A trapped particle with a non-parabolic dispersion

(a) A particle in three dimensions has the energy K + r², with ħ = 1 and K = p⁴/4 + 2p², where p is the size of its momentum. Enclose its lowest level with angular momentum ℓ = 3, written E₀.
(b) As in (a), with K = p⁴ + 2p².
(c) As in (a), with K = 9p⁴ + 2p².

Bounds are rounded outwards (lower ones down, upper ones up). Gaps and percentages come from the rounded numbers as printed.

(a) In momentum space the trap acts as the kinetic energy and K as the potential. Renaming p as r gives H = −∇² + V. Here V = r⁴/4 + 2r². Writing ψ = r³Yf(r), with Y a spherical harmonic, makes f a radial function in 9 dimensions, with ∇²f = f″ + 8f′/r and weight r⁸.

For real W(r), integrating ‖f′ + Wf‖² by parts gives H = A†A + U, with A = d/dr + W and U = V + div W − W², where div W = W′ + 8W/r (it is enough to treat f that vanish near r = 0). As A†A ≥ 0, E₀ ≥ inf U, and a number lies under U if the difference can be written with no negative term.

With W = ar, U = r⁴/4 + (2 − a²)r² + 9a, and inf U is largest near a = 1.80. For W = 7r/4,
  div W = 63/4 and W² = 49r²/16
  U = r⁴/4 − 17r²/16 + 63/4
  U − 731/50 = r⁴/4 − 17r²/16 + 113/100 = (1/4)(r² − 17/8)² + 7/6400 ≥ 0
so E₀ ≥ 731/50 = 14.62.

With W = br² + ar, U = (1/4 − b²)r⁴ − 2abr³ + (2 − a²)r² + 10br + 9a, and inf U is largest near a = 1.65 and b = 0.112. For W = r²/10 + 33r/20,
  div W = r + 297/20 and W² = r⁴/100 + 33r³/100 + 1089r²/400
  U = 6r⁴/25 − 33r³/100 − 289r²/400 + r + 297/20
  U − 74/5 = 6r⁴/25 − 33r³/100 − 289r²/400 + r + 1/20 = r(r − 19/12)²(6r/25 + 43/100) + (3/80)(r − 9/8)² + 23r/3600 + 13/5120 ≥ 0
so E₀ ≥ 74/5 = 14.8.

Upper bound. The mean energy of any trial state is at least E₀. The state f = e^(−ar²/2) has ⟨rⁿ⁺²⟩/⟨rⁿ⟩ = (n + 9)/(2a), and kinetic energy 9a/2. So ⟨H⟩ = 9a/2 + 99/(16a²) + 9/a, which has a minimum near a = 1.86, and a = 11/6 gives E₀ ≤ 33/4 + 81/44 + 54/11 = 15.

A more flexible state does better. Take f = (1 + 3r²/8)φ with φ = e^(−9r²/8), so that f′/φ = −27r³/32 − 3r/2. Averaging over the normalized φ², ⟨rⁿ⁺²⟩/⟨rⁿ⟩ = 2(n + 9)/9, so ⟨r²⟩ = 2, ⟨r⁴⟩ = 44/9, ⟨r⁶⟩ = 1144/81 and ⟨r⁸⟩ = 11440/243. Then
  norm = ⟨9r⁴/64 + 3r²/4 + 1⟩ = 11/16 + 3/2 + 1 = 51/16
  kinetic = ⟨729r⁶/1024 + 81r⁴/32 + 9r²/4⟩ = 1287/128 + 99/8 + 9/2 = 3447/128
  potential = ⟨9r⁸/256 + 15r⁶/32 + 7r⁴/4 + 2r²⟩ = 715/432 + 715/108 + 77/9 + 4 = 8999/432
and E₀ ≤ (3447/128 + 8999/432)/(51/16) < 14.9838.

So 14.8000 ≤ E₀ ≤ 14.9838, a gap of 1.2% of the height above the bottom of the well. Numerically (uncertified) E₀ ≈ 14.98209. On the same scale the lower bounds 14.6200 and 14.8000 miss it by 2.4% and 1.2%, and the upper bounds 15.0000 and 14.9838 by 0.12% and 0.011%.

(b) Here V = r⁴ + 2r².

With W = ar, U = r⁴ + (2 − a²)r² + 9a, and inf U is largest near a = 2.40. For W = 5r/2,
  div W = 45/2 and W² = 25r²/4
  U = r⁴ − 17r²/4 + 45/2
  U − 1151/64 = r⁴ − 17r²/4 + 289/64 = (r² − 17/8)² ≥ 0
so E₀ ≥ 1151/64 > 17.98.

With W = br² + ar, U = (1 − b²)r⁴ − 2abr³ + (2 − a²)r² + 10br + 9a, and inf U is largest near a = 2.05 and b = 0.289. For W = r²/4 + 25r/12,
  div W = 5r/2 + 75/4 and W² = r⁴/16 + 25r³/24 + 625r²/144
  U = 15r⁴/16 − 25r³/24 − 337r²/144 + 5r/2 + 75/4
  U − 147/8 = r(r − 7/5)²(15r/16 + 19/12) + (23/90)(r − 543/460)² + 1739/92000 ≥ 0
so E₀ ≥ 147/8 > 18.37.

Upper bound. The state f = e^(−ar²/2) has ⟨rⁿ⁺²⟩/⟨rⁿ⟩ = (n + 9)/(2a), and kinetic energy 9a/2. So ⟨H⟩ = 9a/2 + 99/(4a²) + 9/a, which has a minimum near a = 2.52, and a = 5/2 gives E₀ ≤ 45/4 + 99/25 + 18/5 = 1881/100 = 18.81.

So 18.37 ≤ E₀ ≤ 18.81, a gap of 2.3% of the height above the bottom of the well. Numerically (uncertified) E₀ ≈ 18.759. On the same scale the lower bounds 17.98 and 18.37 miss it by 4.2% and 2.1%, and the upper by 0.27%.

(c) Here V = 9r⁴ + 2r².

With W = ar, U = 9r⁴ + (2 − a²)r² + 9a, and inf U is largest near a = 4.48. For W = 9r/2,
  div W = 81/2 and W² = 81r²/4
  U = 9r⁴ − 73r²/4 + 81/2
  U − 187/6 = 9r⁴ − 73r²/4 + 28/3 = 9(r² − 73/72)² + 47/576 ≥ 0
so E₀ ≥ 187/6 > 31.166.

With W = br² + a, U = (9 − b²)r⁴ + (2 − 2ab)r² + 10br − a² + 8a/r, and inf U is largest near a = 1.67 and b = 2.97. For W = 47r²/16 + 27/16,
  div W = 235r/8 + 27/(2r) and W² = 2209r⁴/256 + 1269r²/128 + 729/256
  U = 95r⁴/256 − 1013r²/128 + 235r/8 − 729/256 + 27/(2r)
  r(U − 259/8) = 95r⁵/256 − 1013r³/128 + 235r²/8 − 9017r/256 + 27/2 = (r − 1)²[(r − 2)²(95r/256 + 2273/1024) + 7r²/1024 + 19r/32] + (1575/256)(r − 13/15)² ≥ 0
so E₀ ≥ 259/8 = 32.375.

Upper bound. The state f = e^(−ar²/2) has ⟨rⁿ⁺²⟩/⟨rⁿ⟩ = (n + 9)/(2a), and kinetic energy 9a/2. So ⟨H⟩ = 9a/2 + 891/(4a²) + 9/a, which has a minimum near a = 4.77, and a = 5 gives E₀ ≤ 45/2 + 891/100 + 9/5 = 3321/100 = 33.21.

A more flexible state does better. Take f = (1 + 2r²)φ with φ = e^(−3r²), so that f′/φ = −12r³ − 2r. Averaging over the normalized φ², ⟨rⁿ⁺²⟩/⟨rⁿ⟩ = (n + 9)/12, so ⟨r²⟩ = 3/4, ⟨r⁴⟩ = 11/16, ⟨r⁶⟩ = 143/192 and ⟨r⁸⟩ = 715/768. Then
  norm = ⟨4r⁴ + 4r² + 1⟩ = 11/4 + 3 + 1 = 27/4
  kinetic = ⟨144r⁶ + 48r⁴ + 4r²⟩ = 429/4 + 33 + 3 = 573/4
  potential = ⟨36r⁸ + 44r⁶ + 17r⁴ + 2r²⟩ = 2145/64 + 1573/48 + 187/16 + 3/2 = 15259/192
and E₀ ≤ (573/4 + 15259/192)/(27/4) = 42763/1296 < 32.997.

So 32.375 ≤ E₀ ≤ 32.997, a gap of 1.9% of the height above the bottom of the well. Numerically (uncertified) E₀ ≈ 32.9814. On the same scale the lower bounds 31.166 and 32.375 miss it by 5.5% and 1.8%, and the upper bounds 33.210 and 32.997 by 0.69% and 0.047%.